Order of two Bloch levels at Γ in a square lattice with plane group p4gm

A particle in the infinite continuum has H = −∇² + V, with

V = 1.5 C₁ − 2 C₂ + 1.5 C₃
C₁ = sin 2x sin y − sin x sin 2y
C₂ = cos 2x cos 2y
C₃ = cos 3x cos y + cos x cos 3y

Lengths are in units of a/2π and energies of (2πħ/a)²/2m, for a square of side a. Reciprocal vectors G = (h, j) have integer entries, and |G|² = h² + j².

At Bloch vector k = (0, 0), sector A is odd under (x, y) → (−x + π, y + π) and (−y + π, −x + π). Sector B is even under (−x + π, y + π), and odd under (x + π, −y + π). Bound their lowest levels, E_A and E_B, and Δ = E_B − E_A.

Bounds are rounded outwards (lower ones down, upper ones up). Percentages, and bounds on Δ for this V, come from the printed numbers.

Term by term V ≥ −(1.5×2 + 2×1 + 1.5×2) = −8, and subdividing the cell proves V ≥ v = −5.01.

Sector A has symmetrized waves of kinetic energy 1, 5, 9, …, of which eleven are needed.

function | kinetic energy t | mean square
f₁ = cos x + cos y | 1 | 1
f₂ = cos 2x cos y + cos x cos 2y | 5 | 1/2
f₃ = cos 3x + cos 3y | 9 | 1
f₄ = sin 3x sin y − sin x sin 3y | 10 | 1/2
f₅ = cos 3x cos 2y + cos 2x cos 3y | 13 | 1/2
f₆ = cos 4x cos y + cos x cos 4y | 17 | 1/2
f₇ = sin 4x sin 2y − sin 2x sin 4y | 20 | 1/2
f₈ = cos 4x cos 3y + cos 3x cos 4y | 25 | 1/2
f₉ = sin 5x sin y − sin x sin 5y | 26 | 1/2
f₁₀ = cos 5x cos 2y + cos 2x cos 5y | 29 | 1/2
f₁₁ = cos 6x cos y + cos x cos 6y | 37 | 1/2

C₁f₁ = (1/2) f₄
C₂f₁ = (1/2) f₂ + (1/2) f₅
C₃f₁ = (1/2) f₂ + (1/2) f₃ + (1/2) f₅ + (1/2) f₆
Vf₁ = −0.25 f₂ + 0.75 f₃ + 0.75 f₄ − 0.25 f₅ + 0.75 f₆
C₁f₃ = −(1/2) f₇ + (1/2) f₉
C₂f₃ = (1/2) f₂ + (1/2) f₁₀
C₃f₃ = (1/2) f₁ + (1/2) f₅ + (1/2) f₈ + (1/2) f₁₁
Vf₃ = 0.75 f₁ − f₂ + 0.75 f₅ − 0.75 f₇ + 0.75 f₈ + 0.75 f₉ − f₁₀ + 0.75 f₁₁

So f₁ has energy θ = 1, and squared couplings (after normalization) w₂ = 0.25²/2 = 0.03125, w₃ = 0.75² = 0.5625, w₄ = 0.75²/2 = 0.28125, w₅ = 0.25²/2 = 0.03125 and w₆ = 0.75²/2 = 0.28125. Orthogonal to f₁ and f₃, H ≥ t + v ≥ 5 − 5.01 = −0.01. So E = −0.09 is a lower bound if the Schur complement of H − E on f₁ and f₃ is nonnegative. Each other function lowers that by at most the product of its couplings over t + v − E, which leaves [[a, b], [b, c]], with
a = 1.09 − 0.03125/0.08 − 0.28125/5.08 − 0.03125/8.08 − 0.28125/12.08 ≥ 0.616
c = 9.09 − 0.5/0.08 − 0.28125/8.08 − 0.28125/15.08 − 0.28125/20.08 − 0.28125/21.08 − 0.5/24.08 − 0.28125/32.08 ≥ 2.729
|b| = |0.75 − 0.125/0.08 + 0.09375/8.08| ≤ 0.801
As a > 0 and ac ≥ b², E_A ≥ −0.09. From above, f₁ + u f₃ has energy (1 + 1.5 u + 9 u²)/(1 + u²), and u = −0.093 gives E_A ≤ 0.94.

Sector B starts at t = 1, 2, 4, …, of which 16 are needed.

function | t | mean square
g₁ = sin x | 1 | 1/2
g₂ = cos x sin y | 2 | 1/4
g₃ = sin 2y | 4 | 1/2
g₄ = sin 2x cos y | 5 | 1/4
g₅ = sin x cos 2y | 5 | 1/4
g₆ = cos 2x sin 2y | 8 | 1/4
g₇ = sin 3x | 9 | 1/2
g₈ = cos 3x sin y | 10 | 1/4
g₉ = cos x sin 3y | 10 | 1/4
g₁₀ = sin 3x cos 2y | 13 | 1/4
g₁₁ = sin 2x cos 3y | 13 | 1/4
g₁₂ = sin 4y | 16 | 1/2
g₁₃ = sin 4x cos y | 17 | 1/4
g₁₄ = cos 3x sin 3y | 18 | 1/4
g₁₅ = cos 4x sin 2y | 20 | 1/4
g₁₆ = cos 2x sin 4y | 20 | 1/4

C₁g₁ = (1/2) g₂ − (1/2) g₃ + (1/2) g₆ − (1/2) g₈
C₂g₁ = −(1/2) g₅ + (1/2) g₁₀
C₃g₁ = −(1/2) g₄ + (1/2) g₁₁ + (1/2) g₁₃
Vg₁ = 0.75 g₂ − 0.75 g₃ − 0.75 g₄ + g₅ + 0.75 g₆ − 0.75 g₈ − g₁₀ + 0.75 g₁₁ + 0.75 g₁₃
C₁g₂ = (1/4) g₁ − (1/4) g₄ − (1/4) g₅ + (1/4) g₇ − (1/4) g₁₀ + (1/4) g₁₁
C₂g₂ = −(1/4) g₂ − (1/4) g₈ + (1/4) g₉ + (1/4) g₁₄
C₃g₂ = −(1/4) g₃ + (1/4) g₁₂ + (1/4) g₁₅ + (1/4) g₁₆
Vg₂ = 0.375 g₁ + 0.5 g₂ − 0.375 g₃ − 0.375 g₄ − 0.375 g₅ + 0.375 g₇ + 0.5 g₈ − 0.5 g₉ − 0.375 g₁₀ + 0.375 g₁₁ + 0.375 g₁₂ − 0.5 g₁₄ + 0.375 g₁₅ + 0.375 g₁₆

Here θ = 1, and w₂ = 0.75²/2 = 0.28125, w₃ = 0.75² = 0.5625, w₄ = 0.75²/2 = 0.28125, w₅ = 1²/2 = 0.5, w₆ = 0.75²/2 = 0.28125, w₈ = 0.75²/2 = 0.28125, w₁₀ = 1²/2 = 0.5, w₁₁ = 0.75²/2 = 0.28125 and w₁₃ = 0.75²/2 = 0.28125. Keeping g₁ and g₂, with E = −1.39 below 4 − 5.01:
a = 2.39 − 0.5625/0.38 − 0.78125/1.38 − 0.28125/4.38 − 0.28125/6.38 − 0.78125/9.38 − 0.28125/13.38 ≥ 0.131
c = 1.945 − 0.140625/0.38 − 0.140625/1.38 − 0.140625/5.38 − 0.25/6.38 − 0.140625/9.38 − 0.140625/12.38 − 0.125/14.38 − 0.140625/16.38 ≥ 1.364
|b| = |0.375 − 0.28125/0.38 + 0.046875/1.38 + 0.1875/6.38 − 0.328125/9.38| ≤ 0.337
As a > 0 and ac ≥ b², E_B ≥ −1.39. From above, g₁ + u g₂ has energy (1 + 0.75 u + 1.25 u²)/(1 + 0.5 u²), and u = −0.45 gives E_B ≤ 0.84.

So far −2.33 ≤ Δ ≤ 0.93, which leaves the order open. Now let P project on a sector's n functions of least kinetic energy, listed above or not. Ritz's upper bound ignores the rest. Schur's lower bound keeps the couplings to them, but lowers V to −5.01 among them. Aronszajn's lowers W = V + 5.01 ≥ 0 to WP(PWP)⁻¹PW, and also bounds the second level, which Temple's inequality needs.

sector | n | Ritz (upper) | Schur | Aronszajn | Temple | (upper − best lower)/splitting | time
A | 1 | 1.00 | −0.05 | −0.04 | no bound | 244% | 3 ms
A | 3 | 0.928 | 0.830 | 0.834 | 0.765 | 22% | 3 ms
A | 7 | 0.87942 | 0.87881 | 0.87881 | 0.87633 | 0.14% | 3 ms
A | 16 | 0.8789376 | 0.8789285 | 0.8789285 | 0.8788492 | 0.0021% | 3 ms
A | 36 | 0.87892946 | 0.87892945 | 0.87892945 | 0.87892943 | 2.3×10⁻⁶% | 5 ms
B | 1 | 1.00 | −3.10 | −3.03 | no bound | 945% | 3 ms
B | 3 | 0.73 | −0.65 | −0.50 | no bound | 288% | 3 ms
B | 7 | 0.54 | 0.38 | 0.39 | −0.19 | 35% | 3 ms
B | 17 | 0.4535 | 0.4519 | 0.4520 | 0.4329 | 0.35% | 4 ms
B | 40 | 0.4522686 | 0.4522585 | 0.4522586 | 0.4519875 | 0.0023% | 6 ms
B | 89 | 0.45225941 | 0.45225940 | 0.45225940 | 0.45225940 | 2.3×10⁻⁶% | 13 ms

Hence −0.42667006 ≤ Δ ≤ −0.42667004, and B is lower. Among all the levels at this k (uncertified), E_A is band 5 and E_B is shared by bands 3 and 4.

First-order perturbation theory gives Δ = 0, missing the splitting. Second order gives 1 − 0.03125/4 − 0.5625/8 − 0.28125/9 − 0.03125/12 − 0.28125/16 ≈ 0.8704 for A, which is provably too low, by about 2.0% of |Δ|. For B it gives 1 − 0.28125/1 − 0.5625/3 − 0.78125/4 − 0.28125/7 − 0.28125/9 − 0.78125/12 − 0.28125/16 ≈ 0.1818, which is provably too low, by about 63% of |Δ|.

By Hellmann–Feynman, ⟨C⟩ is a level's slope in that term's amplitude. Every term has mean 0 in f₁ and g₁. The means in the converged states are uncertified, and the last column is proved.

term | mean in state A | in state B | Δ without the term
C₁ | −0.04 | −0.37 | [−0.170, −0.169]
C₂ | 0.02 | 0.14 | [−0.216, −0.215]
C₃ | −0.09 | −0.05 | [−0.404, −0.403]